Delsarte–Yudin and Cohn–Woo three-point bounds for 12 particles on the sphere S⁴ with the Gaussian core exp(−2.5r²)

N = 12 classical particles lie on the unit sphere in ℝ⁵, and r is the chord between two. The energy E sums exp(−2.5r²) over all 66 pairs, and E₀ is its minimum.

Bounds are rounded outwards (lower ones down, upper ones up). The percentages that pairs and triples leave or close come from the printed bounds.

With t = x·y = 1 − r²/2, a pair has f(t) = exp(5t − 5). The zonal polynomials of S⁴ are P₁ = t, P₂ = (5t² − 1)/4, P₃ = (7t³ − 3t)/4, P₄ = (21t⁴ − 14t² + 1)/8, … By the addition theorem, each structure factor S_k = 1 + (1/6) Σ_pairs P_k(t) is a sum of squares. For h = Σ c_k P_k,
E = 72 c₀ − 6 h(1) + Σ_pairs (f − h) + 6 Σ_(k≥1) c_k S_k,
so E₀ ≥ 72 c₀ − 6 h(1) if h ≤ f and c₁, c₂, … ≥ 0.

Where should h touch f? The uniform moments are ⟨t^j⟩ = 0, 1/5, 0, 3/35, … If S₁ to S_m vanished, a particle's 11 partners would have Σ t^j = 12⟨t^j⟩ − 1 = −1, 7/5, −1, 1/35, … up to j = m. Rule m, the Gauss or Radau quadrature for these sums, puts w partners at each root t of a polynomial. As f's derivatives are nonnegative, its Hermite interpolant there is an h ≤ f. Each has c_k ≥ 0, and proves E₀ ≥ 6 Σ w f. The last column is the rule's own 1 + Σ w P_(m+1)(t), which no real configuration can make negative. All entries are calculated from the unrounded t and w.
m | polynomial | t (w) | f(t) | lower bound | S_(m+1)
1 | 11t + 1 | −1/11 (11) | 0.004277 | 0.282 | −1.6
2 | (t + 1)(25t − 1) | −1 (1.38), 1/25 (9.62) | 4.540×10⁻⁵, 0.008230 | 0.475 | −0.67
3 | 15t² + 10t − 1 | −0.755 (2.34), 0.088 (8.66) | 0.0001546, 0.01048 | 0.5467 | 1.9
At m = 4, the rule has a root outside (−1, 1). Rule 3 has S₅ = 1.8, S₆ = 0.12, S₇ = 0.85, S₈ = 1.3, S₉ = 1.2, and nothing negative up to k = 16, so by duality those degrees add nothing.

For an explicit h of degree 3, round the nodes to −0.8, −0.8, 0.1, 0.1 (doubled where h is tangent). Calculated unrounded and shown to 6 decimals, f's divided differences are
order 0: 0.000123, 0.000123, 0.011109, 0.011109
order 1: 0.000617, 0.012206, 0.055545
order 2: 0.012877, 0.048154
order 3: 0.039197
h = 0.000123 + 0.000617(t + 0.8) + 0.012877(t + 0.8)² + 0.039197(t + 0.8)²(t − 0.1)
= 0.00635 + 0.040035t + 0.071672t² + 0.039197t³
= 0.020684 + 0.056833 P₁ + 0.057338 P₂ + 0.022398 P₃.
Here f − h = (t + 0.8)²(t − 0.1)² f⁽⁴⁾(ξ)/24 ≥ 0, h(1) = 0.15725 and E₀ ≥ 0.545.

Could real particles follow rule 3? Call its shells A, B. The polynomials ℓ_a = Σ ℓ_ak P_k that are 1 on shell a and 0 on the others are 0.1047 − 1.1859 P₁, 0.8953 + 1.1859 P₁. Sums of their products would be uniform averages, so a pair in shell c, at t, would carry 12 Σ ℓ_ak ℓ_bk P_k(t)/n_k − ℓ_a(1)δ_bc − ℓ_b(1)δ_ac triangles with the other sides a and b, where n_k = 1, 5 counts harmonics. The table uses the unrounded t and ℓ.
ab on c | Gram determinant | count
AA on A | −1.571 | −0.254
AB on A | −0.047 | 1.592
BB on A | 0.403 | 7.07
AA on B | −0.047 | 0.43
AB on B | 0.403 | 1.908
BB on B | 0.978 | 5.754
The count is negative for AA on A. The count is positive, although a negative determinant forbids the triangle, for AB on A and AA on B. About one particle, each of its B partners would see others at azimuthal cosines −0.769 (×1.908), 0.081 (×5.754), so (from the unrounded values) their structure factors on S³ would start 0, 0, 0.27, 1.87, 1.87, −0.12, first negative at k = 6.

For three distinct particles x, y, z let u = x·y, v = x·z, p = y·z − uv and q = (1 − u²)(1 − v²). The zonal polynomials of the azimuths about x become Q₀ = 1, Q₁ = p, Q₂ = (4p² − q)/3, Q₃ = 2p³ − pq, Q₄ = (16p⁴ − 12p²q + q²)/5, Q₅ = (16p⁵ − 16p³q + 3pq²)/3, … Averaged over triples, M_k[i, j] = 10⟨u^i v^j Q_k⟩ + ⟨u^(i+j) (1 − u²)^k⟩ is positive semidefinite, by the same addition theorem, and the Gram determinant requires q ≥ p². A semidefinite program adds this up to total degree D, and interval arithmetic verifies its bound.
D | moments | nearest shells t (w) with w > 0.06, uncertified | lower bound | seconds
6 | 22 | −1 (0.5), −0.66 (1.9), 0.03 (5.9), 0.19 (2.7) | 0.5713 | 0.4
8 | 40 | −0.75 (2.1), −0.16 (1.9), 0.13 (6.8), 0.43 (0.1) | 0.59669 | 0.5
10 | 66 | −1 (0.2), −0.7 (2.1), −0.44 (0.3), −0.02 (3.4), 0.17 (5) | 0.59976 | 1.6
12 | 101 | …, −0.9 (0.1), −0.67 (2.4), −0.12 (0.8), 0.05 (3.3), 0.17 (4.4) | 0.60054 | 4.2
14 | 146 | −0.99 (0.1), −0.67 (2.5), −0.01 (2.9), 0.16 (5.4) | 0.60078 | 4.0
16 | 203 | …, −0.68 (2.4), −0.5 (0.1), −0.03 (2.4), 0.14 (4.7), 0.19 (1.3) | 0.60097 | 13
At D = 14 and 16 the partners aren't all resolved into sharp shells. Each t is a group's mean, and the rms spread about the means is 0.04 and 0.03.

The best of 1000 numerical descents has, numerically, 2 kinds of site (10 + 2). Its pairs lie at t = −1 (×1), −2/3 (×15), 0 (×20), 1/6 (×30), where f = 4.540×10⁻⁵, 0.0002404, 0.006738, 0.01550. Its verified energy gives 0.60097 ≤ E₀ ≤ 0.60353. Pairs alone leave 9.4% of the upper bound. Triples close 43.3% of that at D = 6, 88.0% at D = 8, 93.4% at D = 10, 94.7% at D = 12, 95.2% at D = 14 and 95.5% at D = 16, leaving 0.42%.

At D = 8 the gain over pairs (uncertified) falls to 75% without M₀, 36% without M₁ and 80% without M₂. It stays above 95% without any one of q ≥ p², M₃ and M₄. At D = 16, S₁ to S₅ are 0, 0.0060, 0.22, 1.6, 1.7 in the relaxed optimum (where 0 means under 10⁻⁴) and 0, 0.021, 0.20, 1.6, 1.6 in the trial. On the trial, the certificate's slack comes from M₂ (73%), penalized triangles (11%), M₃ (8%), M₀ (8%) and smaller terms (under 1%).